Where are the electrons of U⁷⁸⁺?

U⁷⁸⁺ (silicon-like uranium) has 14 electrons and a fixed nucleus, with H = Σᵢ(−½∇ᵢ² − 92/rᵢ) + W (continuum, nonrelativistic, atomic units), where W sums 1/rᵢⱼ over 91 pairs. Let n count the electrons within R of the nucleus. Bound ⟨n⟩ in an exact ground state, of energy E, for R = 0.022, 0.071, 0.1 and 0.19 bohr.

Bounds are rounded outwards (lower ones down, upper ones up). The gap and percentages come from the printed numbers.

The Hartree–Fock determinant [Ne] 3s² 3p² ³P gives E ≤ −17665. So for any number t, a lower bound L on H + tn gives, in the ground state, t⟨n⟩ ≥ L − E ≥ L + 17665. Smearing the 14 electrons to Gaussians of width s lowers their repulsion, and their difference from a screening charge (charges q shaped like exp(−r²/a²)) has a positive Coulomb energy. Dropping that square gives Onsager's inequality W ≥ Σᵢu(rᵢ) − D, with u(r) = maxₛ[Σq erf(r/√(a² + s²))/r − 1/(√(2π)s)] and D = ΣΣqq′/√(π(a² + a′²)). That leaves independent electrons, whose lowest levels we add up. At t = 0, (q, a) = (1.8, 0.016), (6.7, 0.049), (5.3, 0.13) gives D ≤ 1167.07 (the unrounded sum of self-energies near 80.8, 365, 86.2 and cross terms near 264, 82.2, 288). At a few radii, with one term for each Gaussian and the smeared electron's self-energy last, adding the terms as rounded:

r | best s | u(r) | screened charge 92 − ru
0.01 | 0.011 | 96 + 149 + 46 − 36 = 255 | 89.5
0.02 | 0.014 | 73 + 141 + 45 − 28 = 231 | 87.4
0.05 | 0.025 | 35.4 + 107.4 + 43.1 − 16.0 = 169.9 | 83.5
0.1 | 0.045 | 17.9 + 64.8 + 36.9 − 8.9 = 110.7 | 80.9
0.2 | 0.093 | 9.0 + 33.3 + 24.5 − 4.3 = 62.5 | 79.5

Lower bounds on the filled levels of −½∇² − 92/r + u are 1s² −3992.67, 2s² −905.81, 2p⁶ −890.65, 3s² −381.05, 3p² −375.14, so E ≥ −16653.24 − 1167.07 ≥ −17821. That gap, 156 or 0.88% of the upper bound's size, gets divided by t, so t can't be small, while a large t distorts the atom.

The term tn is a barrier of radius R for t > 0, which bounds the count from below, and a well for t < 0, which bounds it from above. The screening is refitted each time. The table has the best t tried from a round series, and, if that gives information, a smaller and a larger one (or two smaller ones for the well at R = 0.19, where the deepest tried was best).

R | t | L | count
0.022 | 500 | −16861 | ≥ 1.6
0.022 | 1000 | −15959 | ≥ 1.7
0.022 | 2000 | −14358 | ≥ 1.6
0.022 | −500 | −18838 | ≤ 2.4
0.022 | −1000 | −19916 | ≤ 2.3
0.022 | −2000 | −22322 | ≤ 2.4
0.071 | 150 | −16648 | ≥ 6.7
0.071 | 300 | −15574 | ≥ 6.9
0.071 | 700 | −13439 | ≥ 6.0
0.071 | −150 | −19064 | ≤ 9.4
0.071 | −300 | −20387 | ≤ 9.1
0.071 | −700 | −24437 | ≤ 9.7
0.1 | 150 | −16354 | ≥ 8.7
0.1 | 300 | −14941 | ≥ 9.0
0.1 | 700 | −12000 | ≥ 8.0
0.1 | −100 | −18868 | ≤ 12.1
0.1 | −200 | −20020 | ≤ 11.8
0.1 | −500 | −23720 | ≤ 12.2
0.19 | 100 | −16547 | ≥ 11.1
0.19 | 200 | −15368 | ≥ 11.4
0.19 | 500 | −12211 | ≥ 10.9
0.19 | −300 | −21908 | ≤ 14.2 (no information)
0.19 | −700 | −27479 | ≤ 14.1 (no information)
0.19 | −1500 | −38655 | ≤ 13.994

For the barrier of height 300 and radius 0.1, (q, a) = (1.9, 0.017), (6, 0.051), (6, 0.14) gives D ≤ 1072.04 and, per electron, the lower bounds 1s² −3707.33, 2s² −663.06, 2p⁶ −627.79, 3s² −343.81, 3p² −336.62, so H + tn ≥ −13868.38 − 1072.04 ≥ −14941. Hence ⟨n⟩ ≥ (−14941 + 17665)/300 ≥ 9.0.

For the well of depth 200 and radius 0.1, (q, a) = (1.7, 0.016), (6.8, 0.049), (5.4, 0.093) gives D ≤ 1330.61 and, per electron, the lower bounds 1s² −4176.55, 2s² −1074.28, 2p⁶ −1066.65, 3d⁴ −446.80, so H + tn ≥ −18688.76 − 1330.61 ≥ −20020. Hence ⟨n⟩ ≤ (−20020 + 17665)/(−200) ≤ 11.8.

Taking the best rows, and that the count lies between 0 and 14:

R | subshells with ⟨r⟩ < R | determinant's count | certified count | enclosed charge 92 − ⟨n⟩
0.022 | 1s | 2.0 | 1.7 to 2.3 | 89.7 to 90.3
0.071 | 1s 2s 2p | 8.0 | 6.9 to 9.1 | 82.9 to 85.1
0.1 | 1s 2s 2p | 9.9 | 9.0 to 11.8 | 80.2 to 83.0
0.19 | 1s 2s 2p 3s 3p | 13.0 | 11.4 to 13.994 | 78.006 to 80.6

The intervals span 30%, 28%, 28% and 20% of the determinant's counts. On average at most 2.6 electrons lie beyond 0.19 bohr, and at least 0.006 do.